BC¹⁰⁺ at a bond length of 0.3: a two-sided bound from Temple's inequality, and the terms that raise the lower bound

An electron moves around two fixed nuclei on the z axis: A, of charge 6, at z = −0.15, and B, of charge 5, at z = 0.15. Its distances are a from A and b from B. E is the ground-state energy. In atomic units, without the constant Coulomb energy between A and B,
  H = −∇²/2 + V, with V = −6/a − 5/b.
The task is to bound E from both sides, without a basis set. Proved bounds are rounded outwards at each step, starting from unrounded values. The window and the final percentages come from the printed energies, and a number after “at most” is rounded up.

Use the prolate spheroidal coordinates λ = 10(a + b)/3 and μ = 10(a − b)/3, and let p = λ² − μ², so that λ ≥ 1, −1 ≤ μ ≤ 1 and V = 20μ/(3p) − 220λ/(3p). The lowest state is unique and has no nodes, so it is a function of λ and μ. With Δ = ∇²,
  |∇λ|² = 400(λ² − 1)/(9p), |∇μ|² = 400(1 − μ²)/(9p), ∇λ·∇μ = 0, Δλ = 800λ/(9p), Δμ = −800μ/(9p).

Let E₁ be the next level among states of this form, or the start of their continuum if there is none. On these states (H − E)(H − E₁) ≥ 0, as no level lies between. For a trial state with mean ⟨H⟩ < E₁ and variance σ² = ⟨H²⟩ − ⟨H⟩², that gives
  ⟨H⟩ − σ²/(E₁ − ⟨H⟩) ≤ E ≤ ⟨H⟩ (Temple's inequality).
E₁ may be replaced by a proved lower bound that is still above ⟨H⟩, but not by a variational estimate, which is too high. So first bound E₁ from below.

Give the nuclei shares κ₁ and κ₂ of the kinetic energy, with κ₁ + κ₂ = 1. The two parts are hydrogen-like, with levels −18/(κ₁n²) and −25/(2κ₂n²) for n ≥ 1. At the best split, these add up to −(6/n₁ + 5/n₂)²/2. By Weyl's inequality, n₁ = n₂ = 1 bounds the lowest level, and n₁ = 2, n₂ = 1 the second. This proves E₁ ≥ −32.

That argument ignores how much the two nuclei's lowest orbitals overlap. The Birman–Schwinger principle uses it. Let T = (k² − ∇²)/2. The eigenvalues of T⁻¹(1/a) are 1/(kn) for n ≥ 1, and the largest belongs to the Sturmian exp(−ka). So in the inner product ⟨f|T|g⟩,
  kT⁻¹(6/a + 5/b) ≤ 11/2 + (6Π₁ + 5Π₂)/2,
where Π₁ and Π₂ project on the two nuclei's Sturmians. Their overlap is O = (1 + w) exp(−w), with w = 0.3k, so the second largest eigenvalue of 6Π₁ + 5Π₂ is Λ = 5.5 − √(0.25 + 30O²). At most one level lies below −k²/2 if 11/2 + Λ/2 ≤ k. Iterate, working from unrounded values and rounding k up:
  k | O | Λ | 11/2 + Λ/2
  8 | 0.3084 | 3.7382 | 7.3691
  7.37 | 0.3519 | 3.5088 | 7.2544
  7.26 | 0.3600 | 3.4660 | 7.2330
  7.24 | 0.3614 | 3.4581 | 7.2291
  7.23 | 0.3622 | 3.4542 | 7.2271
The condition holds at k = 7.23, which proves E₁ ≥ −26.2.

The better of these is E₁ ≥ −26.2. Now take ψ = P exp(−S). For any function g,
  H(g exp(−S)) = (Wg + ∇S·∇g − Δg/2) exp(−S), with W = V + ΔS/2 − |∇S|²/2.
The variance is the mean square of Hψ/ψ − ⟨H⟩, the deviation of the local energy. Each round shows how much of it lies in a few regions, but chooses its term by scanning a fixed list of 19 terms for P and 3 for S, with S limited to three terms in all. A constant in a denominator is tried at two values, and the better is used. Terms are ranked by the lower bound that they give. The best term, one of the next four, the one with the lowest ⟨H⟩ and a few drawn at random are shortlisted and optimized more thoroughly, and the best of them is kept. A large variational calculation, which is no part of the proof, is done first to set the regions and the constants, to measure gains and to judge when to stop.
The tables below are only computed. Those of the shortlists use unrounded values, and leave out near-ties with the best. For each state that is kept, P is optimized again after S is rounded, and ⟨H⟩ and σ² are enclosed by quadrature with rigorous error bounds.

Start with S = 1.1λ + 0.65μ and P = 1. The local energy is
  W = −242(λ² − 1)/(9p) − 169(1 − μ²)/(18p) − 220λ/(9p) − 200μ/(9p),
so its mean and variance follow from those of its terms, which are shown rounded:
  term | mean | covariances with the terms so far
  (λ² − 1)/p | 0.6872 | 0.062710
  (1 − μ²)/p | 0.3128 | −0.062710, 0.062710
  λ/p | 0.7559 | −0.05473, 0.05473, 0.24699
  μ/p | −0.2033 | 0.00925, −0.00925, −0.17909, 0.25737
Then ⟨H⟩ ≈ −35.375 and σ² ≤ 59.7. Temple's correction is at most 59.7/9.17 ≤ 6.52, which proves −41.90 ≤ E ≤ −35.37.

Round 1. Of five regions, which may overlap, those with the most variance are:
  region | probability | share of σ² | mean deviation there
  a < 0.08 | 8% | 3% | 1.4
  b < 0.12 | 3% | 83% | −27
  μ > 0.8 | 2% | 63% | −26
With S = αλ + βμ, some shortlisted terms for P have these values of ∇S·∇g − Δg/2:
  g = μ⁶: (1200(7μ⁶ − 5μ⁴) + 2400β(μ⁵ − μ⁷))/(9p)
  g = λμ²: (400λ(2μ² − 1) + 800βλ(μ − μ³) + 400αμ²(λ² − 1))/(9p)
With all the parameters optimized again for each shortlisted term:
  term | its coefficient | ⟨H⟩ | σ² | lower bound
  μ⁴ in S | −0.14 | −36.3859 | 25.1 | −38.85
  μ⁶ in P | 0.091 | −36.2706 | 38.5 | −40.09
  μ² in S | −0.26 | −36.5474 | 1.21 | −36.664
  λμ² in P | 0.28 | −36.4247 | 11.7 | −37.566
Keep μ² in S. Rounded, S = 1.156λ + 0.17μ − 0.26μ² and P = 1.
Then ⟨H⟩ ≈ −36.5489 and σ² ≤ 1.20. Temple's correction is at most 1.20/10.3 ≤ 0.117, which proves −36.666 ≤ E ≤ −36.548.

Round 2. Of five regions, which may overlap, those with the most variance are:
  region | probability | share of σ² | mean deviation there
  a < 0.08 | 6% | 21% | −1.0
  λ > 2.72 | 10% | 25% | 1.7
  μ < −0.9 | 6% | 16% | 0.2
With S = αλ + βμ + γμ², some shortlisted terms for P have these values of ∇S·∇g − Δg/2:
  g = 1/λ²: (1200/λ⁴ + 800α/λ³ − 400/λ² − 800α/λ)/(9p)
  g = λ²μ²: (400(μ² − λ²) + 800α(λ³μ² − λμ²) + 800β(λ²μ − λ²μ³) + 1600γ(λ²μ² − λ²μ⁴))/(9p)
  g = λ: (400α(λ² − 1) − 400λ)/(9p)
  g = μ³: (1200(2μ³ − μ) + 1200β(μ² − μ⁴) + 2400γ(μ³ − μ⁵))/(9p)
  g = λ²: (400(1 − 3λ²) + 800α(λ³ − λ))/(9p)
  g = 1/(3 + λ): (400α(1 − λ²)/(3 + λ)² + 400λ/(3 + λ)² + 400(1 − λ²)/(3 + λ)³)/(9p)
With all the parameters optimized again for each shortlisted term:
  term | its coefficient | ⟨H⟩ | σ² | lower bound
  1/λ² in P | −0.030 | −36.5605 | 0.614 | −36.620
  λ²μ² in P | −0.0037 | −36.5474 | 1.18 | −36.661
  λ in P | 0.33 | −36.5627 | 0.514 | −36.612
  μ³ in P | 0.020 | −36.5525 | 0.840 | −36.634
  λ² in P | −0.015 | −36.5608 | 0.640 | −36.623
  1/(3 + λ) in P | −1.3 | −36.5630 | 0.497 | −36.611
Keep 1/(3 + λ) in P. Rounded, S = 1.26λ + 0.166μ − 0.265μ² and P = 1 − 1.35/(3 + λ).
Then ⟨H⟩ ≈ −36.56318 and σ² ≤ 0.497. Temple's correction is at most 0.497/10.3 ≤ 0.0483, which proves −36.6115 ≤ E ≤ −36.5631.

Round 3. Of five regions, which may overlap, those with the most variance are:
  region | probability | share of σ² | mean deviation there
  a < 0.08 | 6% | 42% | −0.9
  b < 0.12 | 9% | 9% | 0.36
  μ < −0.9 | 6% | 15% | 0.4
With S = αλ + βμ + γμ², some shortlisted terms for P have these values of ∇S·∇g − Δg/2:
  g = λμ: (400αμ(λ² − 1) + 400βλ(1 − μ²) + 800γλ(μ − μ³))/(9p)
  g = μ²: (400(3μ² − 1) + 800β(μ − μ³) + 1600γ(μ² − μ⁴))/(9p)
  g = λμ⁴: (1200λ(3μ⁴ − 2μ²) + 1600βλ(μ³ − μ⁵) + 3200γλ(μ⁴ − μ⁶) + 400αμ⁴(λ² − 1))/(9p)
With all the parameters optimized again for each shortlisted term:
  term | its coefficient | ⟨H⟩ | σ² | lower bound
  μ³ in P | 0.013 | −36.56801 | 0.129 | −36.5805
  λμ in P | 0.0037 | −36.56080 | 0.516 | −36.6106
  μ² in P | 0.13 | −36.56296 | 0.354 | −36.5971
  λμ⁴ in P | −0.0083 | −36.56361 | 0.328 | −36.5952
Keep μ³ in P. Rounded, S = 1.26λ + 0.205μ − 0.266μ² and P = 1 − 1.35/(3 + λ) + 0.013μ³.
Then ⟨H⟩ ≈ −36.56797 and σ² ≤ 0.130. Temple's correction is at most 0.130/10.3 ≤ 0.0127, which proves −36.5807 ≤ E ≤ −36.5679.

Round 4. Of five regions, which may overlap, those with the most variance are:
  region | probability | share of σ² | mean deviation there
  a < 0.08 | 6% | 15% | −0.24
  b < 0.12 | 9% | 43% | −0.44
  μ > 0.8 | 7% | 19% | −0.17
With S = αλ + βμ + γμ², some shortlisted terms for P have these values of ∇S·∇g − Δg/2:
  g = μ⁵: (2000(3μ⁵ − 2μ³) + 2000β(μ⁴ − μ⁶) + 4000γ(μ⁵ − μ⁷))/(9p)
  g = μ⁴: (800(5μ⁴ − 3μ²) + 1600β(μ³ − μ⁵) + 3200γ(μ⁴ − μ⁶))/(9p)
With all the parameters optimized again for each shortlisted term:
  term | its coefficient | ⟨H⟩ | σ² | lower bound
  μ² in P | 0.11 | −36.567844 | 0.0570 | −36.57334
  μ⁵ in P | no gain (meaning under about 1% of what is left to gain)
  λ in P | no gain
  μ⁴ in P | −0.0086 | −36.568634 | 0.00816 | −36.56942
Keep μ⁴ in P. Rounded, S = 1.255λ + 0.2μ − 0.284μ² and P = 1 − 1.3/(3 + λ) + 0.0114μ³ − 0.0085μ⁴.
Then ⟨H⟩ ≈ −36.5686307 and σ² ≤ 0.00822. Temple's correction is at most 0.00822/10.3 ≤ 7.99×10⁻⁴, which proves −36.569430 ≤ E ≤ −36.568630.

Round 5. Of five regions, which may overlap, those with the most variance are:
  region | probability | share of σ² | mean deviation there
  a < 0.08 | 6% | 29% | 0.08
  b < 0.12 | 9% | 17% | −0.05
  μ < −0.9 | 7% | 29% | 0.12
With S = αλ + βμ + γμ², some shortlisted terms for P have these values of ∇S·∇g − Δg/2:
  g = μ/λ: (400μ/λ³ + 400αμ/λ² + 400β/λ + 400μ/λ + 800γμ/λ − 400αμ − 400βμ²/λ − 800γμ³/λ)/(9p)
With all the parameters optimized again for each shortlisted term:
  term | its coefficient | ⟨H⟩ | σ² | lower bound
  μ⁵ in P | −0.0024 | −36.5686394 | 0.00311 | −36.568939
  μ/λ in P | −0.0018 | −36.5686574 | 0.00661 | −36.569295
  λ in P | −0.046 | −36.5686629 | 0.00620 | −36.569261
  λμ⁴ in P | −0.0014 | −36.5686472 | 0.00682 | −36.569305
Keep μ⁵ in P, although λ in P gives a lower ⟨H⟩. Rounded, S = 1.255λ + 0.202μ − 0.285μ² and P = 1 − 1.3/(3 + λ) + 0.015μ³ − 0.009μ⁴ − 0.00245μ⁵.
Then ⟨H⟩ ≈ −36.5686328 and σ² ≤ 0.00322. Temple's correction is at most 0.00322/10.3 ≤ 3.13×10⁻⁴, which proves −36.568946 ≤ E ≤ −36.568632.

Round 6. Of five regions, which may overlap, those with the most variance are:
  region | probability | share of σ² | mean deviation there
  a < 0.08 | 6% | 22% | 0.05
  b < 0.12 | 9% | 13% | −0.031
  μ < −0.9 | 7% | 52% | 0.13
With S = αλ + βμ + γμ², some shortlisted terms for P have these values of ∇S·∇g − Δg/2:
  g = μ: (400β(1 − μ²) + 800γ(μ − μ³) + 400μ)/(9p)
  g = μ²/λ: (400(4μ² − 1)/λ − 400μ²(λ² − 1)/λ³ + 800β(μ − μ³)/λ + 1600γ(μ² − μ⁴)/λ − 400αμ²(λ² − 1)/λ²)/(9p)
With all the parameters optimized again for each shortlisted term:
  term | its coefficient | ⟨H⟩ | σ² | lower bound
  μ² in P | 0.016 | −36.5686537 | 0.00190 | −36.568836
  λ in P | −0.044 | −36.5686747 | 0.00132 | −36.568802
  μ in P | −0.012 | −36.5686719 | 0.00194 | −36.568859
  μ²/λ in P | 0.0019 | −36.5686528 | 0.00209 | −36.568854
  μ/λ in P | −0.0015 | −36.5686736 | 0.00192 | −36.568859
Keep λ in P. Rounded, S = 1.2λ + 0.201μ − 0.285μ² and P = 1 − 1.355/(3 + λ) + 0.0135μ³ − 0.0082μ⁴ − 0.0021μ⁵ − 0.0443λ.
Then ⟨H⟩ ≈ −36.5686749 and σ² ≤ 0.00135. Temple's correction is at most 0.00135/10.3 ≤ 1.32×10⁻⁴, which proves −36.568807 ≤ E ≤ −36.568674.
Only six rounds were planned, so stop here.

The window is 1.3×10⁻⁴ wide, at most 3.7×10⁻⁶ of the binding energy below the continuum at 0. The large variational calculation gives E ≈ −36.568688 and E₁ ≤ −19 (computed). So 89% of the window lies below E, and a better bound on E₁ could cut Temple's correction by at most 41%.